Glauber dynamics of the Ising antiferromagnet in a field on the cubic lattice

Every site of the cubic lattice (each site has 6 neighbours) has a spin + or −. A configuration's weight has a factor 4/5 per bond with equal spins and 3 per +. At rate 1 each site is redrawn given the rest. Bound the generator's least nonzero decay rate Δ, for all large periodic systems whose sides are multiples of 6 cells.

All bounds and ranges are rounded outwards (lower limits down, upper ones up). The percentage width comes from the printed bounds.

Dobrushin's bound. A one-site difference between two coupled copies heals at rate 1. It spreads to a neighbour no faster than its influence, the total variation by which it changes that neighbour's law. So Δ ≥ 1 − Σ influence. Throughout, outside neighbours are treated as independent, even if shared or adjacent, which only adds cases. A site's law, as one neighbour (the partner) changes, with one row for each value of its odds:
other neighbours | odds +:− without the partner | P(+) if the partner is +, − | influence (decimals rounded up)
+++++ | 3072:3125 | 12288/27913, 768/1393 | 0.1112
++++− | 192:125 | 768/1393, 48/73 | 0.1063
+++−− | 12:5 | 48/73, 3/4 | 27/292
++−−− | 15:4 | 3/4, 75/91 | 27/364
+−−−− | 375:64 | 75/91, 1875/2131 | 0.0557
−−−−− | 9375:1024 | 1875/2131, 46875/50971 | 0.0398
With the largest influences rounded up, 1 − (6·0.1112) gives Δ ≥ 0.3328.

Pairs. Minus the generator is a sum H of projectors hₓ = 1 − (conditional average over site x), which commute unless adjacent, so H² ≥ H + Σ{h,h′} over bonds. Also {h,h′} ≥ −c(h + h′), with c the two sites' maximal correlation given the rest. The largest distinct values:
their odds without each other | joint weights | c²
3072:3125, 3072:3125 | [[9437184,12000000], [12000000,9765625]] | 0.012344
So the largest c equals the largest influence, and this gains nothing on Dobrushin.

The coefficient of h may depend on the other sites, which h leaves alone. An exact check shows {h,h′} + ah + a′h′ ≥ 0 with these a, listed by the site's odds without its partner, for partner +, −:
3072:3125 → 0.1, 0.13; 9375:1024 → 0.04, 0.1; 192:125 → 0.1, 0.14; 375:64 → 0.05, 0.11; 12:5 → 0.08, 0.13; 15:4 → 0.07, 0.13
Over its bonds, a site's a add up to 6·0.1 = 0.6 amid ++++++; 0.13 + 5·0.1 = 0.63 amid +++++−; 2·0.14 + 4·0.08 = 0.6 amid ++++−−; 3·0.13 + 3·0.07 = 0.6 amid +++−−−; 2·0.05 + 4·0.13 = 0.62 amid ++−−−−; 0.04 + 5·0.11 = 0.59 amid +−−−−−; 6·0.1 = 0.6 amid −−−−−−. The largest possible sum is 0.63, so Δ ≥ 0.37.

Clusters. A semidefinite program shares the products in H² among the bonds and the connected sets of k sites, so that each set's Σb{h,h′} + Σah is ≥ 0 for every boundary. Then Δ ≥ 1 − Σa, summed over the sets that contain a site.
k | shapes | boundary cases | Δ ≥ (each a constant) | Δ ≥ (each a depends on the neighbours) | unknowns in the latter | seconds
2 | 1 | 21 | 0.333 | 0.422 | 12 | 0.03
3 | 1 | 126 | 0.340 | 0.427 | 41 | 0.2
4 | 3 | 830 | 0.355 | 0.429 | 95 | 7
Without the positive products of non-neighbours, k = 4 gives 0.427.

Upper bound. Δ ≤ ⟨H²⟩/⟨H⟩ for any test function. Take Σεₓuₓ, with u = 1, −1 on +, − and ε alternating in sign. With dₓ = hₓuₓ, the ratio is 1 + 2Σ_bonds Re(ε*ε′)⟨dd′⟩/Σ_sites |ε|²⟨d²⟩. Each average lies between its extremes over all boundary conditions of a surrounding patch:
patch | ⟨d²⟩ | ⟨dd′⟩ | Δ ≤
12 sites (0.03 s) | 0.725 to 0.961 | 0.063 to 0.101 | 0.607
14 sites (0.04 s) | 0.733 to 0.953 | 0.0644 to 0.0995 | 0.595
20 sites (0.8 s) | 0.755 to 0.922 | 0.0666 to 0.0957 | 0.567
Per cell, the last is 1 + (−6·0.0666)/(0.922). So 0.429 ≤ Δ ≤ 0.567, a width of 24% of the upper bound.